Casimir bounds for Mn₄Ni₄ as a triple cubane

Sites 1, 2, 7, 8 are Mn²⁺ (s = 5/2); sites 3, 4, 5, 6 are Ni²⁺ (s = 1). H = Σ J Sᵢ·Sⱼ over 16 bonds (model values, cm⁻¹):
J = −8 on 3–4, 5–6
J = 4 on 1–3, 1–4, 2–3, 2–4, 3–5, 3–6, 4–5, 4–6, 5–7, 5–8, 6–7, 6–8
J = 3 on 1–2, 7–8
Bound E₀, the lowest of its 104,976 energies, by splitting H into solvable pieces.

Bounds are rounded outwards (lower ones down, upper ones up). Gaps, the slack and its shares come from the printed numbers.

If H is a sum of pieces, E₀ is at least the sum of their lowest eigenvalues. S(A) sums the spins on the sites A, so S(A)² = Σ s(s+1) + 2Σ Sᵢ·Sⱼ. Two such spins of sizes a and b, coupled to c (written a ⊗ b → c), have S(A)·S(B) = [c(c+1) − a(a+1) − b(b+1)]/2. Images are under the 32 symmetries generated by (7 8), (5 6), (3 4), (1 2) and (1 7)(2 8)(3 5)(4 6).

Minimizing each bond, E₀ ≥ −2×3×(5/2)×(5/2 + 1) − 8×4×1×(5/2 + 1) − 2×8×1×1 − 4×4×1×(1 + 1) = −212.5. That would need S₃·S(1,2,5,6) = −2×3.5 − 2×2 = −11, below its minimum −8.

A star is a site with some of its neighbours. A linear program shares the couplings among stars:
  2 S₃·S(1,2,5,6) ≥ −2×1×(7 + 1) = −16; likewise S₄·S(1,2,5,6), S₅·S(3,4,7,8) and S₆·S(3,4,7,8)
  1.5 S₁·S(2,3,4) ≥ −1.5×(5/2)×(9/2 + 1) = −20.625; likewise S₂·S(1,3,4), S₇·S(5,6,8) and S₈·S(5,6,7)
  0.5 S₃·S(1,2) ≥ −0.5×1×(5 + 1) = −3; likewise S₄·S(1,2), S₅·S(7,8) and S₆·S(7,8)
  −8 S₃·S₄ ≥ −8×1×1 = −8; likewise S₅·S₆
Pairs in several pieces get their full J: 2×1.5 = 3 on 1–2; 2 + 1.5 + 0.5 = 4 on 1–3; 2×2 = 4 on 3–5 (and pairs equivalent by symmetry). So E₀ ≥ −4×16 − 4×20.625 − 4×3 − 2×8 = −174.5. No weights do better: ⟨Sᵢ·Sⱼ⟩ = −7.75 on 1–2, 7–8; −3 on 1–3, 1–4, 2–3, 2–4, 5–7, 5–8, 6–7, 6–8; 1 on 3–4, 5–6; −1 on 3–5, 3–6, 4–5, 4–6 obeys all such inequalities at this energy. But it makes S(1,2,3,4)² = 21.5 + 2×(−7.75 − 4×3 + 1) = −16, below its minimum 0.

Adding triangles and tetrahedra:
  1.5 S(1,2,3,4)² ≥ 0; likewise S(5,6,7,8)²
  S₃·S(1,5,6) ≥ −1×(9/2 + 1) = −5.5 [8 images]
  −11 S₃·S₄ ≥ −11×1×1 = −11; likewise S₅·S₆
Pairs in several pieces get their full J: 3 + 1 = 4 on 1–3; 3 − 11 = −8 on 3–4; 4×1 = 4 on 3–5 (and pairs equivalent by symmetry). Subtract the squares' s(s+1) terms, 6×8.75 + 6×2 = 64.5. So E₀ ≥ −8×5.5 − 2×11 − 64.5 = −130.5. Bicliques such as S(3,4)·S(1,2,5,6) gain nothing.

S(A)², S(B)² and S(A)·S(B) commute, so mixed pieces are solvable too, bonded or not:
  2.6 S₃·S(1,2,5,6) + 0.3 S(1,2,5,6)² is least at 1 ⊗ 4 → 3: 2.6×(−5) + 0.3×20 = −7 [4 images]
  −0.6 S(3,4)·S(5,7,8) + 0.3 S(5,7,8)² is least at 2 ⊗ 2 → 4: −0.6×4 + 0.3×6 = −0.6 [4 images]
  0.8 S(1,2)·S(3,4) + 0.3 S(1,2)² − 4.6 S(3,4)² is least at 2 ⊗ 2 → 0: 0.8×(−6) + 0.3×6 − 4.6×6 = −30.6 [2 images]
Pairs in several pieces get their full J: 5×0.6 = 3 on 1–2; 2.6 + 0.8 + 0.6 = 4 on 1–3; 2×0.6 − 2×0.6 = 0 on 1–5; 2×0.6 − 9.2 = −8 on 3–4; 2×2.6 − 2×0.6 = 4 on 3–5 (and pairs equivalent by symmetry). Subtract the squares' s(s+1) terms, −14.8×2 + 6×8.75 = 22.9. So E₀ ≥ −4×7 − 4×0.6 − 2×30.6 − 22.9 = −114.5.

Any state's mean energy bounds E₀ from above. A collinear state with 3, 4, 7, 8 down frustrates 1–2, 7–8 and gives −8×10 − 2×8 − 4×4 + 2×18.75 = −74.5. In a coupled state Sᵢ acts as gᵢS(A) (projection theorem), with g = 1 at first. Joining A to B adds the energy K times the product S(A)·S(B), where K = Σ J gᵢgⱼ over the bonds between them:
  Align S(3,4) to 2: g = 1/2, inner bonds −8×1 = −8.
  Align S(5,6) to 2: g = 1/2, inner bonds −8×1 = −8.
  S₁ with S₂, 5/2 ⊗ 5/2 → 2: product (6 − 8.75 − 8.75)/2 = −5.75, K = 3, energy −17.25; g scales by 1/2 and 1/2.
  S(1,2) with S(5,6), 2 ⊗ 2 → 4: product (20 − 6 − 6)/2 = 4, K = 0, energy 0; g scales by 1/2 and 1/2.
  S₇ with S₈, 5/2 ⊗ 5/2 → 2: product (6 − 8.75 − 8.75)/2 = −5.75, K = 3, energy −17.25; g scales by 1/2 and 1/2.
  S(3,4) with S(7,8), 2 ⊗ 2 → 4: product (20 − 6 − 6)/2 = 4, K = 0, energy 0; g scales by 1/2 and 1/2.
  S(1,2,5,6) with S(3,4,7,8), 4 ⊗ 4 → 0: product (0 − 20 − 20)/2 = −20, K = 12×4×(1/4)×(1/4) = 3, energy −60.
So E₀ ≤ −2×8 − 2×17.25 − 60 = −110.5, with S = 0.

method | certified E₀ | relative gap to −111.38
16 bonds | ≥ −212.50 | 91%
+ 120 stars | ≥ −174.50 | 57%
+ 15 triangles and tetrahedra | ≥ −130.50 | 17%
+ 27 bicliques | ≥ −130.50 | 17%
10 pieces as above | ≥ −114.50 | 2.8%
SDP, ⟨O†O⟩ ≥ 0 for O linear in the spins (6 moments, <0.1 s) | ≥ −159.17 | 43%
SDP, O quadratic (53 moments, 0.1 s) | ≥ −111.79 | 0.37%
collinear | ≤ −74.50 | 33%
coupled | ≤ −110.50 | 0.79%
matrix-product state (5 multiplets kept, S = 0, 0.9 s) | ≤ −111.38 | 0

Uncertified ⟨Sᵢ·Sⱼ⟩, averaged over images, in the matrix-product state (coupled state in brackets): −5.75 (−5.75) on 1–2, −1.34 (−1.25) on 1–3, 1.00 (1.00) on 3–4, −1.12 (−1.25) on 3–5. The last split's slack, −111.38 + 114.5 = 3.12, divides among its pieces by how far their means in that state (from unrounded correlations) exceed their minima:
piece | mean | minimum | share with images
−0.6 S(3,4)·S(5,7,8) + 0.3 S(5,7,8)² | −0.18 | −0.6 | 54%
0.8 S(1,2)·S(3,4) + 0.3 S(1,2)² − 4.6 S(3,4)² | −30.10 | −30.6 | 32%
2.6 S₃·S(1,2,5,6) + 0.3 S(1,2,5,6)² | −6.89 | −7 | 14%